Bounds on the magnetization of the ionic Hubbard model on the frustrated diamond chain at n = 1

Spin-½ electrons move on an infinite one-dimensional lattice with sites A, B and C in each cell. Each cell's bonds, with the far end's cell offset in brackets, are of two types:
  α (sides): A–B, A–C, B–A(1), C–A(1), with t = 1
  β (short diagonals): B–C, with t = 0.5
Coordination numbers are 4 for A, and 3 for B and C.

  H = −Σ_bonds t T_ij + Σ_sites [U d_i + ε n_i],

with T_ij = Σ_σ (c†_iσ c_jσ + h.c.), n_i = n_i↑ + n_i↓ and d_i = n_i↑ n_i↓. Here U = 6; ε = 3 on A; ε = −3 on B and C. There is n = 1 electron per site. Let m be twice the total Sᶻ per site, and e(m) the lowest energy per site at that m. How large can m be in a ground state, with and without a field term −b m?

Bounds are rounded outwards (lower ones down, upper ones up), the lines' intercepts down and trial values Φ up. Percentages come from the printed numbers, and the percentage of saturation is rounded up.

Lower bounds come from Anderson's argument. In a symmetry-averaged state equivalent terms have equal means, so one cell of H − μ Σ n_i − 2bSᶻ has the same mean as any cluster operator h with the same total coefficient for each type of term. That mean is at least the lowest level of h over all particle numbers. The equivalent sites are B ~ C. The coefficients are optimized on the sites A0 B0 C0 A1, and then on A0 B0 C0 A1 B1 C1 A2 B2, there with T_ij and S_i·S_j allowed on further pairs (S_i the spin at i), in 62 s a point. Sites are named by position, so B1 is site B of cell 1. Upper bounds are from matrix-product states of bond dimension up to 56. The gap between the two is given relative to the energy 0.9389 that the lowest trial state gains over uncorrelated sites, filled at random so as to minimize just the on-site terms. These have energy −1.0000.

At m = 1/9, with sites numbered from 1 as listed, the coefficients on four sites, at μ = 2.95 and b = 0, round to
  h = −4(T_12 + T_13 + T_24 + T_34)/4 − 0.5 T_23 + 6(d_1 + d_4)/2 + 12(d_2 + d_3)/2 + 0.05(n_1 + n_4)/2 − 11.9(n_2 + n_3)/2.
With 0, 1, 2, … electrons the lowest levels are about 0.00, −7.02, −13.00, −15.006, −15.007, −14.61, −13.05, −9.64, −5.70. The proved minimum gives e ≥ [−15.0075 + 2.95 × 3]/3 = −2.0525. A separate certificate, not shown, has less rounded coefficients, and its own minimum over all particle numbers gives −2.0521.

At m = 7/9, the coefficients on four sites, at μ = 2.183 and b = 1.875, round to
  h = −4(T_12 + T_13 + T_24 + T_34)/4 − 0.5 T_23 + 6(d_1 + d_4)/2 + 12(d_2 + d_3)/2 + 0.817(n_1 + n_4)/2 − 10.366(n_2 + n_3)/2 − 3.75(Sᶻ_1 + Sᶻ_4)/2 − 7.5(Sᶻ_2 + Sᶻ_3)/2.
The levels are about 0.00, −8.09, −14.65, −15.174, −15.174, −14.18, −10.98, −6.64, −1.10. The proved minimum gives e ≥ [−15.1745 + 2.183 × 3 + 1.875 × 7/3]/3 ≥ −1.4169.

The table's other lower bounds, including all those on 8 sites, come from separate certificates that are not shown. Unless stated otherwise, what follows uses the better lower bound in each row. Full polarization is m = 1. Each certificate holds at every m, as a line of slope b below e(m).
m | lower bound, 4 sites | lower bound, 8 sites | upper bound | gap | the better bound's line
0 | −2.0521 | −1.9595 | −1.9388 | 2.2% | −1.9595
1/9 | −2.0521 | −1.9595 | −1.9388 | 2.2% | −1.9595
1/3 | −2.0284 | −1.9595 | −1.9389 | 2.2% | −1.9625 + 0.009m
5/9 | −1.8256 | −1.7436 | −1.7065 | 4.0% | −2.4886 + 1.341m
2/3 | −1.6252 | −1.5778 | −1.5521 | 2.7% | −2.6358 + 1.587m
7/9 | −1.4169 | −1.3934 | −1.3774 | 1.7% | −2.7701 + 1.77m
The fully polarized state is a single product state, with e(1) = −1 exactly.

Without a field, no line may lie above a trial energy at the ground state's m. Here the state with m = 1/3 reaches −1.9389, so m ≤ (−1.9389 + 2.4886)/1.341 ≤ 0.41. That is 41% of saturation at most. By convexity and spin reversal e(0) is the minimum, so full polarization costs at least −1.0000 + 1.9389 = 0.9389 and at most −1.0000 + 1.9595 = 0.9595 per site. To beat the state with m = 7/9, saturation needs b ≥ (−1.0000 + 1.3774)/(2/9) ≥ 1.698.

In a field, m minimizes e − bm. A line a + sm and a trial value Φ of e − bm then require a + (s − b)m ≤ Φ.
  At b = 0.4 the state with m = 1/3 reaches −2.0722, so m ≥ (−2.0722 + 1.9595)/(0 − 0.4) ≥ 0.28 and m ≤ (−2.0722 + 2.4886)/(1.341 − 0.4) ≤ 0.45.
  At b = 0.7 the state with m = 1/3 reaches −2.1722, so m ≥ (−2.1722 + 1.9595)/(0 − 0.7) ≥ 0.30 and m ≤ (−2.1722 + 2.4886)/(1.341 − 0.7) ≤ 0.50.
  At b = 1.1 the state with m = 5/9 reaches −2.3176, so m ≥ (−2.3176 + 1.9595)/(0 − 1.1) ≥ 0.32 and m ≤ (−2.3176 + 2.6358)/(1.587 − 1.1) ≤ 0.66.
  At b = 1.4 the state with m = 2/3 reaches −2.4854, so m ≥ (−2.4854 + 1.9625)/(0.009 − 1.4) ≥ 0.37 and m ≤ (−2.4854 + 2.7701)/(1.77 − 1.4) ≤ 0.77.

Convexity also brackets the field that holds a given m between chords (lower limits under 0.01 are left out):
  m = 1/9: b ≤ (−1.9389 + 1.9595)/(2/9) ≤ 0.10
  m = 1/3: b ≤ (−1.7065 + 1.9595)/(2/9) ≤ 1.14
  m = 5/9: b ≥ (−1.7436 + 1.9389)/(2/9) ≥ 0.87 and b ≤ (−1.3774 + 1.7436)/(2/9) ≤ 1.65
  m = 2/3: b ≥ (−1.5778 + 1.7065)/(1/9) ≥ 1.15 and b ≤ (−1.0000 + 1.5778)/(1/3) ≤ 1.74
  m = 7/9: b ≥ (−1.3934 + 1.5521)/(1/9) ≥ 1.42 and b ≤ (−1.0000 + 1.3934)/(2/9) ≤ 1.78